43 spin-polarized electrons in a three-dimensional parabolic dot

N = 43 spin-polarized electrons have H = Σ½(pᵢ² + rᵢ²) + ΣV(rᵢⱼ) on ℝ³, in oscillator units, with V = 0.5/r for each of 903 pair distances r. This is Hooke's atom with ω = 4 in atomic units. E is the ground-state energy.

Bounds are rounded outwards (lower ones down, upper ones up), and the constants in the tangent bound in the safe direction. Gaps come from the printed numbers.

Filling shells gives 1 × 1.5 + 3 × 2.5 + 6 × 3.5 + 10 × 4.5 + 15 × 5.5 + 8 × 6.5 = 209.5 for V = 0, of which 208 is internal. Keeping fractions x of the internal kinetic energy and y of the trap leaves 208√(xy).

Tangent: convexity in r² gives 1/r ≥ 3/(2 × 3.65) − r²/(2 × 3.65³). Over 903 pairs that uses 43 × 0.5/3.65³ ≤ 0.44215 of the trap, so E ≥ 1.5 + 208√0.55785 + 677.25/3.65, at least 342.40.

Pairs: give them 0.02 of the kinetic energy and 0.46 of the trap, as 0.04p²/43 + 0.46r²/86 + 0.5/r each. Its levels are certified to be at least 0.2122 in odd states. So E ≥ 1.5 + 208√(0.98 × 0.54) + 903 × 0.2122 ≥ 344.42. Giving them everything, as Hall and Post do, yields 293.62.

Onsager: centre a countercharge 43 on the centre of mass, ρ = 0, filling a ball of radius 3.5. Its potential is at least 64.5(1 − ρ²/36.75)/3.5, and its self-energy is 1109.4/3.5. Spreading each electron in a ball of radius 3.5/∛43 costs at most 0.9∛43/3.5. As field energy is positive, ΣV + 0.50146 × ½Σρᵢ² ≥ 0.5 × (475.457 − 38.738) up to rounding, so E ≥ 1.5 + 208√0.49854 + 218.360, at least 366.72.

From above, average the C(21, 8) determinants of least quanta at internal frequency Ω. By relative quanta q, with 1/r in units of √(Ω/2π):
q | pairs | ⟨1/r⟩ | product
1 | 15855/64 | 4/3 | 330.313
3 | 5165/16 | 1 | 322.813
5 | 7259/32 | 5/6 | 189.036
7 | 1467/16 | 35/48 | 66.855
9 | 891/64 | 21/32 | 9.136
The sum is 918.153, so the energy is 1.5 + 104(Ω + 1/Ω) + 183.145√Ω, and Ω = 0.7 gives E ≤ 376.11.

Relative to the shift 376.11 − 209.5, the gaps are 20% for the tangent, 19% for pairs and 5.6% for Onsager, so 366.72 ≤ E ≤ 376.11.

For other N:
N | free | tangent point | tangent bound | radius | Onsager | Ω | upper
21 | 80.5 | 3.1 | 115.87 | 3.05 | 120.71 | 0.77 | 124.36
42 | 203 | 3.65 | 330.29 | 3.5 | 353.45 | 0.7 | 362.55
44 | 216 | 3.65 | 354.61 | 3.55 | 380.13 | 0.7 | 389.81
86 | 521 | 4.25 | 991.03 | 4.15 | 1090.20 | 0.61 | 1112.64